Seven quantum particles joined as a network of 14 bonds: bounds from springs

Seven distinguishable particles of mass 1 move in the two-dimensional continuum at zero total momentum. They are bonded along 12, 13, 14, 15, 16, 17, 35, 36, 37, 45, 46, 47, 57, 67, and H = Σpᵢ²/2mᵢ + Σ_bonds v(r), with ħ = 1. Bound the ground-state energy E for v = ln r and v = r⁴.

Bounds are rounded outwards (lower ones down, upper ones up), and the constants in their formulas in the safe direction. Percentages come from the printed numbers.

If the kinetic energy is at least Σap², with each p conjugate to its bond, then E is at least the sum of the lowest levels e(a) of ap² + v. The naive split divides each particle's 1/2m equally among its bonds. Any springs kr²/2 on the bonds give a split that wastes nothing: if their ground state has ⟨r²⟩ = D on a bond, then a = kD²/2 and p = Σₗ⟨rₗ·r⟩pₗ/⟨r²⟩ (optimized Hall–Post). In the tables D, a and e are rounded down in turn, and sums count each bond of a row. For k = 1 the normal modes' z = ω² solve (z − 1)(z − 4)²(z − 6)²(z − 7) = 0, and are 1, 4, 4, 6, 6, 7, so Σω = ΣD ≈ 12.54.
bonds | naive a | D | a
12 | 1/12 + 1/2 = 7/12 | 1.27429 | 0.81190
13, 14, 15, 16 | 1/12 + 1/8 = 5/24 | 0.84676 | 0.35850
17 | 1/12 + 1/10 = 11/60 | 0.80089 | 0.32071
35, 36, 45, 46 | 1/8 + 1/8 = 1/4 | 0.90824 | 0.41244
37, 47, 57, 67 | 1/8 + 1/10 = 9/40 | 0.86237 | 0.37184

For v = ln r, scaling gives e(a) ≥ 0.526508 + (ln a)/2. The best springs obey k ∝ 1/D, solved by iteration (0.07 s) and rounded.
bond | naive e | e at k = 1 | tuned k | D | a | e
12 | 0.2570 | 0.4223 | 0.45 | 1.84307 | 0.76430 | 0.3921
13 (×4) | −0.2578 | 0.0135 | 0.93 | 0.89042 | 0.36867 | 0.0275
17 | −0.3218 | −0.0422 | 1 | 0.82830 | 0.34304 | −0.0085
35 (×4) | −0.1667 | 0.0836 | 0.86 | 0.96403 | 0.39962 | 0.0678
37 (×4) | −0.2194 | 0.0318 | 0.92 | 0.90223 | 0.37444 | 0.0353
Summing over bonds gives E ≥ −2.6404 (naive), 0.8957 (k = 1) and 0.9060 (tuned k). Parabolas α + 1.45 kr²/2 that touch v lie above it, so envelope theory gives Σα + Σω ≤ −8.5881 + 11.6066 × √1.45, and E ≤ 5.3881. A Gaussian with variances sD has ⟨H⟩ ≤ 2.9017/s + 7 ln s + 0.51193, so E ≤ 1.3477 at s = 0.415. Write it as exp(−ρ²/4s). Any function of this hyperradius ρ sees at most −0.96724∇² + 14 ln ρ − 16.282 in 12 dimensions, the operator that reproduces those terms, so E ≤ 1.2535.
Thus 0.9060 ≤ E ≤ 1.2535. Relative to ⟨T⟩ = 7, the three splits fall short by 56%, 5.1% and 5.0%, and the envelope misses by 59%. Tuning the springs closes 3% of the gap left at k = 1.

For v = r⁴, scaling gives e(a) ≥ 2.34482 a^(2/3). The best springs obey k ∝ D, solved by iteration (0.07 s) and rounded.
bond | naive e | e at k = 1 | tuned k | D | a | e
12 | 1.637 | 2.04069 | 1 | 1.28945 | 0.83134 | 2.07313
13 (×4) | 0.824 | 1.18332 | 0.75 | 0.96758 | 0.35107 | 1.16691
17 | 0.756 | 1.09862 | 0.72 | 0.92502 | 0.30803 | 1.06947
35 (×4) | 0.930 | 1.29922 | 0.8 | 1.02782 | 0.42256 | 1.32038
37 (×4) | 0.867 | 1.21249 | 0.76 | 0.98628 | 0.36964 | 1.20770
Summing over bonds gives E ≥ 12.877 (naive), 17.91943 (k = 1) and 17.92256 (tuned k). Parabolas α + 2.99 kr²/2 that touch v lie below it, so envelope theory gives Σα + Σω ≥ −4.827 + 11.145 × √2.99, and E ≥ 14.444. A Gaussian with variances sD has ⟨H⟩ ≤ 2.7864/s + 115.05 s², so E ≤ 18.201 at s = 0.23. Functions of its hyperradius see at most −0.92880∇² + 0.68483 ρ⁴ in 12 dimensions, so E ≤ 18.117.
Thus 17.92256 ≤ E ≤ 18.117. Relative to the best upper bound, the three splits fall short by 29%, 1.1% and 1.1%, and the envelope misses by 20%. Tuning the springs closes 2% of the gap left at k = 1.